Spin conditions in density-matrix bounds: TeH at 2 Å, (7e, 5o)

The bond is stretched from 1.67 to 2 Å. H is the Coulomb Hamiltonian of 7 electrons in the 5 natural orbitals of a ²B₁ CASSCF/def2-SVP (core potential on Te) solution, with 9 inner orbitals (4 a₁, 1 a₂, 2 b₁, 2 b₂) kept full. This finite model is defined by its integrals in double precision, and its lower bounds say nothing about the continuum.

Orbitals (C2v labels; main atomic weights):
1 (b₂): Te 5pπ
2 (a₁): Te 5sσ
3 (a₁): σ; Te 5p 52%, H 1s 47%
4 (b₁): Te 5pπ
5 (a₁): σ*; H 1s 50%, Te 5p 47%

The determinant Φ with occupations |22210⟩ and unpaired spins up lies at −267.5320 hartree. E is H's lowest doublet eigenvalue, in millihartree (mEh) from there, and −E will be called the correlation energy. How much does each way of imposing the spin tighten the lower bound, and can the bounds order the doublet and the quartet of this H?

Energy bounds are rounded outwards (lower ones down, upper ones up). The gaps and percentages that follow come from the printed numbers, and are rounded up where marked ≤.

⟨H⟩ is linear in the one- and two-electron density matrices (the moments), so its minimum under conditions that every state obeys is a lower bound, here certified in interval arithmetic. The minimizing moments are called the optimum. With annihilators a, occupations n = a†a and their total N, ⟨B†B⟩ ≥ 0 for any linear combination B of monomials aa (D), a†a† (Q) or a†a (G). For aaa (T1) or a†aa (T2), the three-electron terms cancel in ⟨B†B + BB†⟩ ≥ 0. T2′ is ⟨B†B + CC†⟩ ≥ 0, where C is of type a†aa and B adds single annihilators to it.

Full CI (10 ²B₁ functions) gives a state Ψ with the leading weights |22210⟩ 0.9540, |22012⟩ 0.0405, |22111⟩ 0.0042, |21211⟩ 0.0005, |20212⟩ 0.0005, |02212⟩ 0.0003 and occupations 2.000, 1.999, 1.915, 1.000, 0.087. Ψ proves E ≤ −30.509 and is numerically exact, so a lower bound's gap to that is its own slack. The lowest quartet (⁴A₂, led by |12211⟩ 0.898, |12112⟩ 0.102) is at most 141.661.

With only ⟨X(N − 7)⟩ = 0, for X = 1 or a†a, every spin is admitted. ⟨X(S_z − 1/2)⟩ = 0 admits every S ≥ 1/2. ⟨S²⟩ = 3/4 can also be put on spin-averaged moments. One can also fix ⟨S²⟩ together with any S_z of the doublet. In the top component, S_z = 1/2, which is Ψ's and has 4 ↑ and 3 ↓ electrons, ⟨S₋S₊⟩ = 3/4 − 1/2×3/2 = 0, so ⟨XS₊⟩ = 0 as well.

Lower bounds on E, with gaps over the correlation energy:
imposed | moments | DQG | DQG+T1 | DQG+T1+T2′ | seconds | ⟨S²⟩ at DQG
no spin | 76 | −31.885 (4.5%) | −30.875 (1.2%) | −30.510 (≤ 0.0033%) | 0.06/0.1/0.3 | 0.81
S², averaged | 76 | −31.510 (3.3%) | −30.814 (1.0%) | −30.510 (≤ 0.0033%) | 0.06/0.07/0.3 | 0.75
S_z = 1/2 alone | 165 | −30.510 (≤ 0.0033%) | −30.510 (≤ 0.0033%) | −30.510 (≤ 0.0033%) | 0.1/0.2/0.5 | 0.75
S², S_z = 1/2, S₊ | 165 | −30.510 (≤ 0.0033%) | −30.510 (≤ 0.0033%) | −30.510 (≤ 0.0033%) | 0.1/0.2/0.5 | 0.75

The top component closes 99.9% of the averaged DQG gap.

With averaged moments, the DQG optimum violates T1, for example on orbitals 3 [σ], 4 [Te 5pπ] and 5 [σ*]. For B = a₅↓a₄↑a₃↑ (braces are anticommutators), {B†, B} = n₃↑n₄↑n₅↓ + (1−n₃↑)(1−n₄↑)(1−n₅↓) = 1 − n₃↑ − n₄↑ − n₅↓ + n₃↑n₄↑ + n₃↑n₅↓ + n₄↑n₅↓ has the mean 0.001 in the averaged Ψ, but −0.005 in that optimum.

With averaged moments, the DQG optimum violates T2, for example on orbitals 3 [σ] and 4 [Te 5pπ]. For B = a†₃↓a₄↑a₃↑, {B†, B} = n₃↑(1−n₃↓)n₄↑ + (1−n₃↑)n₃↓(1−n₄↑) = n₃↓ − n₃↑n₃↓ + n₃↑n₄↑ − n₃↓n₄↑ has the mean 0.001 in the averaged Ψ, but −0.004 in that optimum.

The quartet is bounded with averaged moments and ⟨S²⟩ = 15/4. With the top component's bounds and the two trial energies, that encloses its height above the doublet.
conditions | quartet ≥ | at least | at most
DQG | 141.660 | 141.660 − (−30.509) = 172.169 | 141.661 − (−30.510) = 172.171
DQG+T1 | 141.660 | 141.660 − (−30.509) = 172.169 | 141.661 − (−30.510) = 172.171
DQG+T1+T2′ | 141.660 | 141.660 − (−30.509) = 172.169 | 141.661 − (−30.510) = 172.171
DQG proves that the doublet is the lower of the two in these orbitals, and the last rung pins the splitting to a width of 0.002, or 0.0012% of the trial energies' difference.